Rabi model with a Kerr term: which of two sectors lies lower

A doublet (σz = ±1, σ₊ = σ₋† = |↑⟩⟨↓|) couples to an untruncated oscillator a. In units of a's quantum,
H = a†a + σz + 0.25a†²a² + (a + a†)(σ₊ + σ₋).
E₁ is the lowest energy among the states that H connects to |0,↓⟩ (no quanta), and E₂ the same for |0,↑⟩. Enclose E₂ − E₁.

Bounds are rounded outwards (lower ones down, upper ones up), and pivots are rounded down. Gaps come from the printed numbers.

First sector. aσ₊ annihilates |0,↓⟩, and a†σ₊ and a†σ₋ alternately generate |0,↓⟩, |1,↑⟩, |2,↓⟩, |3,↑⟩, |4,↓⟩, …. In this chain d(n) = ⟨n|H|n⟩ and β(n) = ⟨n−1|H|n⟩², counting sites from 0.
|2j,↓⟩: d(2j) = 2j − 1 + 0.25(2j)(2j−1) = j² + 1.5j − 1, β(2j) = 2j.
|2j+1,↑⟩: d(2j+1) = (2j+1) + 1 + 0.25(2j+1)(2j) = j² + 2.5j + 2, β(2j+1) = 2j+1.
Thus d = −1, 2, 1.5, 5.5, 6, 11, 12.5, 18.5, … and β = 0, 1, 2, 3, 4, 5, 6, 7, ….

Second sector. aσ₋ annihilates |0,↑⟩, and a†σ₋ and a†σ₊ alternately generate |0,↑⟩, |1,↓⟩, |2,↑⟩, |3,↓⟩, |4,↑⟩, ….
|2j,↑⟩: d(2j) = 2j + 1 + 0.25(2j)(2j−1) = j² + 1.5j + 1, β(2j) = 2j.
|2j+1,↓⟩: d(2j+1) = (2j+1) − 1 + 0.25(2j+1)(2j) = j² + 2.5j, β(2j+1) = 2j+1.
Thus d = 1, 0, 3.5, 3.5, 8, 9, 14.5, 16.5, … and β = 0, 1, 2, 3, 4, 5, 6, 7, ….

In the first sector, ψ = (50, −19, 11, −3) has Σψ² = 2991 and Σdψ² = −2500 + 722 + 181.5 + 49.5 = −1547, and the links subtract 2(950√1 + 209√2 + 33√3) ≥ 2605.4, so ⟨H⟩ ≤ (−1547 − 2605.4)/2991 ≤ −1.388. For any weight q > 0, a link can lower the energy by at most qψ(n)² + (β/q)ψ(n−1)², by a completed square. So H ≥ diag R, with R(n) = d(n) − q(n) − β(n+1)/q(n+1) and q(0) = 0. In the second sector, q(2j) = 2(2j) and q(2j+1) = 1.25(2j+1) give
R(2j) = j² + 1.5j + 1 − 2(2j) − 0.8 = j² − 2.5j + 0.2,
R(2j+1) = j² + 2.5j − 1.25(2j+1) − 0.5 = j² − 1.75.
Beyond site 4, R(n) ≥ R(6) = 1.7 ≥ x = −1.025, so there the pivots of H − x, eliminated inwards by p(n) = d(n) − x − β(n+1)/p(n+1), are at least q(n). From q(5) = 6.25, rounding down:
p(4): 9.025 − 5/6.25 → 8.225
p(3): 4.525 − 4/8.225 → 4.038
p(2): 4.525 − 3/4.038 → 3.782
p(1): 1.025 − 2/3.782 → 0.496
p(0): 2.025 − 1/0.496 → 0.008
All are positive, so E₂ ≥ −1.025 > −1.388 ≥ E₁.

Conversely, for E₂, ψ = (25, −50, 19, −8, 2) has Σψ² = 3554 and Σdψ² = 625 + 1263.5 + 224 + 32 = 2144.5, and the links subtract 2(1250√1 + 950√2 + 152√3 + 16√4) ≥ 5777.5, so ⟨H⟩ ≤ (2144.5 − 5777.5)/3554 ≤ −1.022. For E₁, q(2j) = 1.6(2j) and q(2j+1) = 1.6(2j+1) give
R(2j) = j² + 1.5j − 1 − 1.6(2j) − 0.625 = j² − 1.7j − 1.625,
R(2j+1) = j² + 2.5j + 2 − 1.6(2j+1) − 0.625 = j² − 0.7j − 0.225.
Beyond site 3, R(n) ≥ R(4) = −1.025 ≥ x = −1.392, and from q(4) = 6.4:
p(3): 6.892 − 4/6.4 → 6.267
p(2): 2.892 − 3/6.267 → 2.413
p(1): 3.392 − 2/2.413 → 2.563
p(0): 0.392 − 1/2.563 → 0.001
Hence 0.363 ≤ E₂ − E₁ ≤ −1.022 + 1.392 = 0.37.

With more digits, and the two gaps' sum relative to the splitting of about 0.367:
last site kept | E₁ | E₂ | both gaps/splitting | decided | time
1 | [−2.325, −1.302] | [−1.300, −0.618] | 4.6 | yes | 8 ms
2 | [−1.398, −1.373] | [−1.030, −0.958] | 0.26 | yes | 7 ms
3 | [−1.3905, −1.3886] | [−1.0236, −1.0154] | 0.028 | yes | 6 ms
4 | [−1.39035, −1.39017] | [−1.02332, −1.02253] | 0.0026 | yes | 8 ms
5 | [−1.3902849, −1.3902791] | [−1.023030, −1.023002] | 9.2e-5 | yes | 8 ms
So 0.367249 ≤ E₂ − E₁ ≤ 0.367283 from the last row, against 1 without the coupling. The last row's upper states have ⟨a†a⟩ ≈ 0.223 and ⟨σz⟩ ≈ −0.741, against ⟨a†a⟩ ≈ 0.965 and ⟨σz⟩ ≈ −0.454 (uncertified).

With the couplings scaled by λ:
λ | E₂ − E₁
0.25 | [0.928, 0.929]
0.5 | [0.760, 0.761]
0.75 | [0.559, 0.560]
1 | [0.367, 0.368]
1.25 | [0.209, 0.210]
1.5 | [0.102, 0.103]
2 | [0.0122, 0.0123]